Dicke model of 2 + 20 + 10 qubits with a diamagnetic term and a direct dipole coupling

Qubits with Pauli matrices X, Y, Z form groups of N = 2, 20 and 10, and Σₛ sums over group s. They couple to an untruncated mode through q = a + a† and yₛ = ΣₛXᵢ/√Nₛ. In units of a's quantum,
H = a†a + 0.125Σ₁Zᵢ + Σ₂Zᵢ + 2Σ₃Zᵢ + 0.25q² + 0.3qy₁ + 0.6qy₂ + 0.6qy₃ − 0.25y₂².
Enclose the ground energy E over all spin sectors, and ⟨q²⟩.

Bounds are rounded outwards (lower ones down, upper ones up), and product states' energies are rounded up. Gaps come from the printed numbers.

With |A|² = A†A, a†a = |a − a†|²/4 + q²/4 − 1/2, so the commuting coordinates x = (q, y₁, y₂, y₃) have the potential xᵀKx/4, with K = [2, 0.6, 1.2, 1.2; 0.6, 0, 0, 0; 1.2, 0, −1, 0; 1.2, 0, 0, 0]. The qubits' splittings are Δ = 0.25, 2, 4. If each group were an oscillator (Holstein–Primakoff), the squared frequencies would be the eigenvalues of diag(1, 0.25, 2, 4)(K + diag(0, 0.25, 2, 4)), so z⁴ − 20.0625z³ + 60.52z² − 8.49z − 2.48 = 0 and z ≈ −0.142, 0.305, 3.49, 16.4. A negative root means that ⟨X⟩ = 0 is unstable at large N, so there is no estimate. A product state with ⟨X⟩ = 0.947, 0.384, 0.163, and each mode in its best Gaussian state, gives E ≤ −40.539. Ritz's method on 1911 permutation-symmetric states about ⟨X⟩ = 0 gives E ≤ −40.780, a gain of C ≈ 0.241.

From below, subtract |A|²/4 for one operator A on each mode and each qubit, as if the ground state were a Gaussian in x.
For a: A = (a − a†) + 1.153q + 0.686y₁ + 0.516y₂ + 0.24y₃. Its commutator leaves (1.153 − 1)/2 = 0.0765.
For a qubit of group 1: A = −icY + 0.872(X − y₁/√2) + (0.164q + 0.407y₁ − 0.064y₂ − 0.01y₃)/√2. Its own X has the weight 0.872 + (0.407 − 0.872)/2 = 0.6395, so c = 0.25/0.6395 ≈ 0.39093 makes the commutator supply 0.125Z. In the sum over the group, Σ(X − y/√N)² = N − y² and its cross terms cancel, so the group costs 2(c² + 0.872²)/4 ≤ 0.457.
For a qubit of group 2: A = −icY + 1.497(X − y₂/√20) + (0.648q − 0.337y₁ + 0.983y₂ − 0.03y₃)/√20. Its own X has the weight 1.497 + (0.983 − 1.497)/20 = 1.4713, so c = 2/1.4713 ≈ 1.35934, and the cost is 20(c² + 1.497²)/4 ≤ 20.445.
For a qubit of group 3: A = −icY + 2.017(X − y₃/√10) + (0.471q − 0.085y₁ − 0.047y₂ + 2.001y₃)/√10. Its own X has the weight 2.017 + (2.001 − 2.017)/10 = 2.0154, so c = 4/2.0154 ≈ 1.9847, and the cost is 10(c² + 2.017²)/4 ≤ 20.019.
Let W's rows be the linear forms in x that end each A. What is left of K is
K + diag(0, 0.872², 1.497², 2.017²) − WᵀW = [0.00195, 0.000705, 0.000701, 0.001889; 0.000705, 0.003345, −0.000652, −0.000595; 0.000701, −0.000652, 0.002159, −0.000943; 0.001889, −0.000595, −0.000943, 0.005688].
That is positive semidefinite, with the nonzero pivots 0.0020, 0.0031, 0.0016, 9.0e-4, so E ≥ 0.0765 − 0.457 − 20.445 − 20.019 = −40.8445.

With more digits, and with parts of W left out:
restriction | lower bound | gap/C | time
no x in the mode's A (adiabatic) | −41.277 | 2.1 | 10 ms
W diagonal | −42.899 | 8.8 | 10 ms
no q in the qubits' A | −41.128 | 1.4 | 10 ms
no y in the mode's A | −41.202 | 1.8 | 10 ms
no restriction | −40.840 | 0.25 | 10 ms

Re-optimized squares give H + 0.05q² ≥ −40.689 and H − 0.05q² ≥ −41.076. Subtracting E ≤ −40.78 and dividing shows 1.82 ≤ ⟨q²⟩ ≤ 5.92 in the ground state, where a's vacuum has 1.

With one thing changed, and C taken afresh in each row:
change | product state's ⟨X⟩ | its energy | oscillator estimate | E | gap/C
mode–qubit couplings × 0.25 | 0, 0, 0 | −40.29289 | −40.34942 | [−40.34520, −40.34501] | 0.0036
× 0.5 | 0, 0, 0 | −40.29289 | −40.39562 | [−40.38927, −40.38879] | 0.0050
× 0.75 | 0, 0, 0 | −40.2928 | −40.5138 | [−40.4876, −40.4846] | 0.016
× 1.5 | 0.998, 0.845, 0.64 | −46.669 | unstable | [−46.945, −46.767] | 1.8
× 2 | 0.999, 0.946, 0.868 | −63.207 | unstable | [−63.433, −63.251] | 4.1
each N × 4 | 0.951, 0.405, 0.169 | −162.144 | unstable | [−162.434, −162.347] | 0.43
each N × 20 | 0.952, 0.411, 0.171 | −810.717 | unstable | [−811.003, −810.916] | 0.44